Raising a lower bound with many small moment matrices: two C–H σ bonds and one lone pair of methanethiol

Methanethiol (CH₄S, SMILES CS). Bond lengths in Å: C–H3, C–H5 1.09. We keep 6 electrons in 5 localized RHF/6-31G orbitals, and freeze the other 20. Filled in the mean field: 1 = σ(C–H3), 2 = σ(C–H5), 3 = p(S). Empty: 4 = σ*(C–H3), 5 = σ*(C–H5).

Let a_p and b_p remove an up and a down electron from orbital p, and E_pq = a_p†a_q + b_p†b_q. Then H = Σ h_pq E_pq + ½ Σ (pq|rs) (E_pq E_rs − δ_qr E_ps) is defined by these rounded integrals, with h_pq = h_qp and (pq|rs) = (qp|rs) = (rs|pq). Any others are set to zero. That can drop small repulsion integrals, apart from their mean field, which we add to h. With that and the rounding, this H is only a model of the active space. Energies are in millihartree.
h11 = −2645, h22 = −2645, h33 = −1760, h44 = −1760, h55 = −1760, h12 = −137, h13 = 36, h14 = −222, h15 = −42, h23 = −36, h24 = −42, h25 = −222, h34 = 33, h35 = −33, h45 = −17
(11|11) = 688, (11|22) = 411, (11|33) = 229, (11|44) = 634, (11|55) = 414, (22|22) = 688, (22|33) = 229, (22|44) = 414, (22|55) = 634, (33|33) = 467, (33|44) = 227, (33|55) = 227, (44|44) = 634, (44|55) = 415, (55|55) = 634
(12|12) = 18, (14|14) = 157, (15|15) = 21, (24|24) = 21, (25|25) = 157, (45|45) = 20
(11|12) = 19, (11|13) = 9, (11|15) = 6, (11|24) = 28, (11|25) = 96, (11|34) = −18, (11|35) = 10, (11|45) = 6, (22|12) = 19, (22|14) = 96, (22|15) = 28, (22|23) = −9, (22|24) = 6, (22|34) = −10, (22|35) = 18, (22|45) = 6, (33|12) = −5, (33|13) = −4, (33|14) = 23, (33|15) = −7, (33|23) = 4, (33|24) = −7, (33|25) = 23, (33|34) = 14, (33|35) = −14, (33|45) = −8, (44|12) = 12, (44|13) = 8, (44|14) = −18, (44|15) = 3, (44|24) = 21, (44|25) = 99, (44|34) = −19, (44|35) = 9, (55|12) = 12, (55|14) = 99, (55|15) = 21, (55|23) = −8, (55|24) = 3, (55|25) = −18, (55|34) = −9, (55|35) = 19
(12|14) = 8, (12|15) = 17, (12|24) = 17, (12|25) = 8, (12|45) = 15, (13|14) = −7, (14|15) = 3, (14|24) = −5, (14|25) = 40, (14|34) = 5, (14|45) = −6, (15|24) = 15, (15|25) = −5, (15|45) = 18, (23|25) = 7, (24|25) = 3, (24|45) = 18, (25|35) = −5, (25|45) = −6

E₀ is the lowest energy of this finite-basis H for 6 electrons with total spin 0. ⟨H⟩ is linear in the moments γ_pq = ⟨E_pq⟩ and Γ(pq|rs) = ⟨E_pq E_rs⟩ − δ_qr γ_ps, the spin-free one- and two-electron reduced density matrices (RDMs). As H is real, we can take the state to be real, with γ_pq = γ_qp and Γ(pq|rs) = Γ(rs|pq) = Γ(qp|sr). Minimizing ⟨H⟩ over all values of the moments that meet a chosen set of necessary conditions is a semidefinite program, and gives a lower bound (the variational 2-RDM method, or bootstrap).

Our operators are the excitations E_pq, the triplet excitations M_pq = √6 b_p†a_q, the singlet pairs S_pq = b_q a_p + b_p a_q, the triplet pairs T_pq = √6 a_q a_p, the hole pairs S† and T†, and c_p = √2 a_p and c†. The square roots only clear fractions. Averaging a state over all directions of its spin leaves γ and Γ unchanged, so we always do so, for trial states too. Then γ and Γ determine the averages of our operators' products. Normal ordering gives
⟨S_pq†S_rs⟩ = Γ(pr|qs) + Γ(ps|qr)
⟨T_pq†T_rs⟩ = Γ(pr|qs) − Γ(ps|qr)
For holes, add 2δ_pq w_rs + 2δ_rs w_pq − δ_ps w_rq − δ_rq w_ps to each Γ(pq|rs), where w = δ − γ.

The N-representability conditions that we impose are:
- Sum rules, two for the number of electrons and one for the total spin: Σ γ_pp = 6, Σ_r Γ(pq|rr) = 5γ_pq and Σ_r Γ(pr|rq) = −γ_pq.
- Box bounds: 0 ≤ γ_pp ≤ 2, 0 ≤ Γ(pp|qq) ≤ 4, and any other γ is within ±1 and Γ within ±2.
- ⟨A†A⟩ ≥ 0 for each single operator A above.
- The square O†O has ⟨O†O⟩ ≥ 0 for every real combination O of the operators in a chosen basis, so that their moment matrix ⟨A†B⟩ is positive semidefinite. It has a block for each type of operator, and the constant 1 counts as type E. Complete blocks give the P (S, T), Q (S†, T†) and G (E, M) conditions.

This H is small enough to diagonalize, so we do that first. To make a trial state, we take the main kets of the exact lowest state, and optimize and round their amplitudes. This trial state, which we don't normalize, gives an upper bound. In its kets, pq creates the singlet pair a_p†b_q† + a_q†b_p†, and pp creates a_p†b_p†.
ψ = 500|11 22 33⟩ − 46|11 33 55⟩ − 46|22 33 44⟩ + 6|12 33 45⟩ − 4|11 33 44⟩ − 4|12 33 44⟩ − 4|12 33 55⟩ − 4|14 25 33⟩ − 4|22 33 55⟩ + 4|33 44 55⟩ − 3|11 23 55⟩ + 3|13 22 44⟩
Its energy is U ≈ −8848.499, and its correlation energy, counted from its first ket, is 31. The orbitals hold 1.98, 1.98, 2.00, 0.02 and 0.02 electrons. By the gap we mean U minus the lower bound, and by a gain or loss a rise or fall of the lower bound. We also solve with complete blocks beforehand, and use that bound and E₀ to judge our progress and decide when to stop.

We start with these operators in the basis:
Complete blocks: E, M
The bound is then −8854.40.

Small matrices are cheaper than large ones, so instead of enlarging that basis we now choose small sets of operators of one type, and require each set's own moment matrix to be positive semidefinite. Sets may overlap. A step can start a new set, extend one, or merge two, and its cost is the number of new entries below the diagonal. At each step we look for moves that would rule out the current minimizer, and shortlist them by cheap estimates that use ψ. We try each candidate by solving again, and keep the one that gains most for its cost. Those that we show or work through are picked afterwards: the best of each sort of move, and a random sample of the others. Choices are made before rounding, and ties or very near ties are broken arbitrarily. Gains, losses and computed bounds follow from the rounded gaps, so a very small gain or loss shows as zero. Moments, matrix entries, weights and other diagnostics are each rounded from unrounded values, so they can disagree in the last digits, or show as zero when small. Numbers are computed in floating point unless they are called proved. Proved bounds are rounded outwards, and the windows between them come from the printed numbers, as do percentages. By the minimizer we mean the optimal moments, taken near their analytic centre if they aren't unique.

Step 1. The gap is 5.90. We try 13 candidates, and show 5.
The minimizer has Γ(25|25) = −0.203 (−0.182 in ψ; coefficient 157 in ⟨H⟩, counting every term with this moment). For A = S22† and B = S55†,
⟨A†A⟩ = 4 − 4γ22 + 2Γ(22|22) = 0.04145
⟨A†B⟩ = 2Γ(25|25) = −0.4060, ⟨B†B⟩ = 4 − 4γ55 + 2Γ(55|55) = 3.957
So O = A + 0.1B has ⟨O†O⟩ = −0.00018, against 0.00052 in ψ.
candidate | a violated O | ⟨O†O⟩ | in ψ | cost | gain
start {S11, S22, S55} | S55 + 0.1 S11 + 0.1 S22 | −0.033 | 0.035 | 3 | 2.40
start {S11†, S44†} | S11† + 0.1 S44† | −0.00018 | 0.00052 | 1 | 0.00
start {S11†, S44†, S55†} | S11† + 0.1 S44† + 0.1 S55† | −0.034 | 0.034 | 3 | 2.63
start {S22†, S55†} | S22† + 0.1 S55† | −0.00018 | 0.00052 | 1 | 0.00
start {T14†, T25†} | T14† + T25† | −0.00015 | 0.00094 | 1 | 0.00
We start {S11†, S44†, S55†}.

The dual solution is a certificate: it writes ⟨H⟩ as the bound plus nonnegative terms, such as weighted squares. A term's slack is its value in ψ, so the slacks add up to the gap and show where the bound, or ψ, falls short. In a tight certificate, an operator's square can therefore have a large weight only if the operator nearly annihilates ψ. A certificate's split into squares isn't unique, so squares that we quote in different places can come from different splits.

Step 2. The gap is 3.27. We try 18 candidates, and show 4.
Slack in each block or other part of the certificate, leaving out any that rounds to zero: single operators 0.10, E 2.01, M 0.91, S† 0.25.
Terms with most slack, taking at most one from each block: the square of E24 + 0.93 E54 + 0.92 E21 − 1.8 + … with weight 38 has 1.0; the square of M11 + 0.23 M44 − 0.21 M55 − 0.11 M12 + … with weight 118 has 0.42; the square of S11† + 0.1 S44† + … with weight 203 has 0.25.
The minimizer has Γ(15|45) = −0.0029 (0.0000 in ψ; coefficient 36 in ⟨H⟩) and Γ(11|44) = 0.0004 (0.0018 in ψ). For A = S14 and B = S55,
⟨A†A⟩ = Γ(11|44) + Γ(14|41) = 0.00055
⟨A†B⟩ = 2Γ(15|45) = −0.0058, ⟨B†B⟩ = 2Γ(55|55) = 0.039
So O = A + 0.15B has ⟨O†O⟩ = −0.00031, against 0.0026 in ψ.
candidate | a violated O | ⟨O†O⟩ | in ψ | cost | gain
add S22† to {S11†, S44†, S55†} | S22† + 0.8 S11† + 0.1 S44† + 0.1 S55† | −0.059 | 0.0014 | 3 | 1.11
start {S14, S55} | S14 + 0.15 S55 | −0.00031 | 0.0026 | 1 | 0.00
start {S22†, S44†, S55†} | S22† + 0.1 S55† + 0.07 S44† | −0.018 | 0.016 | 3 | 0.84
start {T15†, T25†} | T25† + 0.1 T15† | −0.00041 | 0.0012 | 1 | 0.02
We add S22† to {S11†, S44†, S55†}.

Step 3. The gap is 2.164. We try 18 candidates, and show 7.
The minimizer has Γ(12|45) = −0.0042 (−0.0010 in ψ; coefficient 30 in ⟨H⟩) and γ44 = 0.0194 (0.0185 in ψ). For A = T14† and B = T25†,
⟨A†A⟩ = 6 − 3γ11 − 3γ44 + Γ(11|44) − Γ(14|41) = 0.001
⟨A†B⟩ = Γ(12|45) − Γ(15|42) = −0.0056, ⟨B†B⟩ = 6 − 3γ22 − 3γ55 + Γ(22|55) − Γ(25|52) = 0.001
So O = A + B has ⟨O†O⟩ = −0.0092, against 0.00094 in ψ.
candidate | a violated O | ⟨O†O⟩ | in ψ | cost | gain
add S14† to {S11†, S22†, S44†, S55†} | S22† + 0.6 S14† + 0.09 S55† + 0.02 S44† | −0.00065 | 0.0013 | 4 | 0.004
add S33† to {S11†, S22†, S44†, S55†} | S11† − S33† + 0.1 S44† + 0.02 S55† | −0.00091 | 0.00086 | 4 | 0.001
start {S12, S45} | S45 + 0.043 S12 | −0.000070 | 0.00032 | 1 | 0.000
start {S22, S44, S55} | S55 + 0.4 S44 + 0.1 S22 | −0.0055 | 0.0093 | 3 | 0.030
start {S14†, S33†} | S33† + 0.3 S14† | −0.00014 | 0.00016 | 1 | 0.001
start {T14, T25} | T14 + T25 | −0.0093 | 0.0014 | 1 | 0.253
start {T14†, T25†} | T14† + T25† | −0.0092 | 0.00094 | 1 | 0.273
We start {T14†, T25†}.

Step 4. The gap is 1.891. We try 18 candidates, and show 6.
Slack by part: E 1.18, M 0.51, S† 0.17, T† 0.03.
Terms with most slack: the square of E15 + E24 + 0.79 E45 − 1.25 + … with weight 26 has 0.55; the square of M11 − M22 + 0.54 M44 − 0.54 M55 + … with weight 33 has 0.37; the square of S11† + S22† + 0.12 S44† + 0.12 S55† with weight 58 has 0.14.
candidate | a violated O | ⟨O†O⟩ | in ψ | cost | gain
add S14† to {S11†, S22†, S44†, S55†} | S14† + 0.9 S22† + 0.08 S55† | −0.0030 | 0.0020 | 4 | 0.018
add T35† to {T14†, T25†} | T25† + 0.8 T14† + 0.6 T35† | −0.00013 | 0.00056 | 2 | 0.002
start {S11, S44, S55} | S44 + 0.5 S55 + 0.1 S11 | −0.017 | 0.013 | 3 | 0.249
start {S11†, S14†, S25†} | S25† + 0.9 S14† + 0.1 S11† | −0.00038 | 0.0020 | 3 | 0.002
start {S11†, S25†, S44†} | S25† + 0.9 S11† + 0.08 S44† | −0.0030 | 0.0020 | 3 | 0.005
start {S14†, S33†} | S33† + 0.3 S14† | −0.00010 | 0.00016 | 1 | 0.001
We start {S11, S44, S55}.

Step 5. The gap is 1.642. We try 19 candidates, and show 7.
candidate | a violated O | ⟨O†O⟩ | in ψ | cost | gain
add S22 to {S11, S44, S55} | S44 + S55 + 0.1 S11 + 0.1 S22 | −0.028 | 0.0026 | 3 | 0.245
add S25 to {S11, S44, S55} | S44 − 0.7 S25 + 0.2 S55 + 0.1 S11 | −0.0017 | 0.0048 | 3 | 0.003
add S12† to {S11†, S22†, S44†, S55†} | S22† − 0.1 S12† + 0.096 S55† + 0.02 S44† | −0.000088 | 0.00060 | 4 | 0.005
start {S14†, S25†} | S14† + S25† | −0.014 | 0.0018 | 1 | 0.074
start {S14†, S33†} | S33† + 0.4 S14† | −0.00020 | 0.00029 | 1 | 0.001
start {S14†, S35†} | S35† − 0.5 S14† | −0.00021 | 0.00052 | 1 | 0.002
start {S25†, S34†} | S34† + 0.5 S25† | −0.00024 | 0.00052 | 1 | 0.002
We add S22 to {S11, S44, S55}.

Step 6. The gap is 1.397. We try 18 candidates, and show 5.
Slack by part: E 0.86, M 0.39, S 0.05, S† 0.05, T† 0.05.
Terms with most slack: the square of E11 − E22 + 0.97 E44 − 0.97 E55 + … with weight 79 has 0.44; the square of M11 − M22 + 0.83 M44 − 0.83 M55 + … with weight 21 has 0.27.
The minimizer has Γ(15|42) = −0.006 (0.000 in ψ; coefficient 30 in ⟨H⟩) and Γ(12|45) = −0.006 (−0.001 in ψ; coefficient 30 in ⟨H⟩). For A = S14† and B = S25†,
⟨A†A⟩ = 2 − γ11 − γ44 + Γ(11|44) + Γ(14|41) = 0.001
⟨A†B⟩ = Γ(12|45) + Γ(15|42) = −0.012, ⟨B†B⟩ = 2 − γ22 − γ55 + Γ(22|55) + Γ(25|52) = 0.001
So O = A + B has ⟨O†O⟩ = −0.022, against 0.0018 in ψ.
candidate | a violated O | ⟨O†O⟩ | in ψ | cost | gain
add S12 to {S11, S22, S44, S55} | S44 + S55 + 0.11 S11 + 0.11 S22 − 0.02 S12 | −0.00081 | 0.0017 | 4 | 0.012
add S25† to {S11†, S22†, S44†, S55†} | S11† − 0.4 S25† − 0.2 S22† + 0.09 S44† | −0.00023 | 0.00074 | 4 | 0.000
add T35† to {T14†, T25†} | T25† + 0.8 T14† + 0.7 T35† | −0.00014 | 0.00053 | 2 | 0.000
start {S14†, S25†} | S14† + S25† | −0.022 | 0.0018 | 1 | 0.233
start {S14†, S33†} | S33† + 0.3 S14† | −0.00014 | 0.00016 | 1 | 0.000
We start {S14†, S25†}.

We stop here, because the gap meets our target of 1.378. We did try 18 more candidates, which would have gained up to 0.016, but we leave them out. We end with 4 sets and 14 entries, for which the bound is −8849.663 and the gap is 1.164:
set | loss if removed
S11, S22, S44, S55 | 0.727
S11†, S22†, S44†, S55† | 1.162
S14†, S25† | 0.233
T14†, T25† | 0.126
Merging all the sets of each type would take 22 entries and leave a gap of 1.149.

Completing every block, which gives all of P, Q and G, would leave a gap of 1.011. Adding the T1 and T2 conditions as well, ⟨O†O + OO†⟩ ≥ 0 for every cubic O, would leave 0.076.

The sum-of-squares certificate for the conditions that we chose, rounded to rational numbers and verified in exact arithmetic, proves E₀ ≥ −8849.663. These are some of its main squares:
weight | operator | slack
415 | E14 − 0.16 E31 + 0.15 E25 − 0.35 + … | 0.04
405 | E25 + 0.16 E32 + 0.13 E44 − 0.3 + … | 0.04
104 | E11 + 0.96 E44 − 0.91 E22 − 0.88 E55 + … | 0.34
97 | M14 + 0.26 M25 − 0.22 M55 − 0.22 M22 + … | 0.06
91 | M25 − 0.28 M44 − 0.27 M11 + 0.23 M32 + … | 0.09
26 | S11† + 0.96 S22† + 0.11 S44† + 0.1 S55† | 0.02
Since E14 puts an electron into the nearly full σ(C–H3), it nearly annihilates ψ, and its square averages to only 0.018 there.
Since E25 puts an electron into the nearly full σ(C–H5), it nearly annihilates ψ, and its square averages to only 0.018 there.
The sum E11 + E44 counts the electrons in σ(C–H3) and σ*(C–H3) together, and that number fluctuates much less than its parts: its variance is 0.00082 in ψ, against 0.035 for E11 alone.

With the trial state, we have proved −8849.663 ≤ E₀ ≤ −8848.498, a window of 1.165, or 3.8% of ψ's correlation energy. Our earlier diagonalization gave E₀ ≈ −8848.575, so the lower bound is off by 1.088 and the upper by 0.077.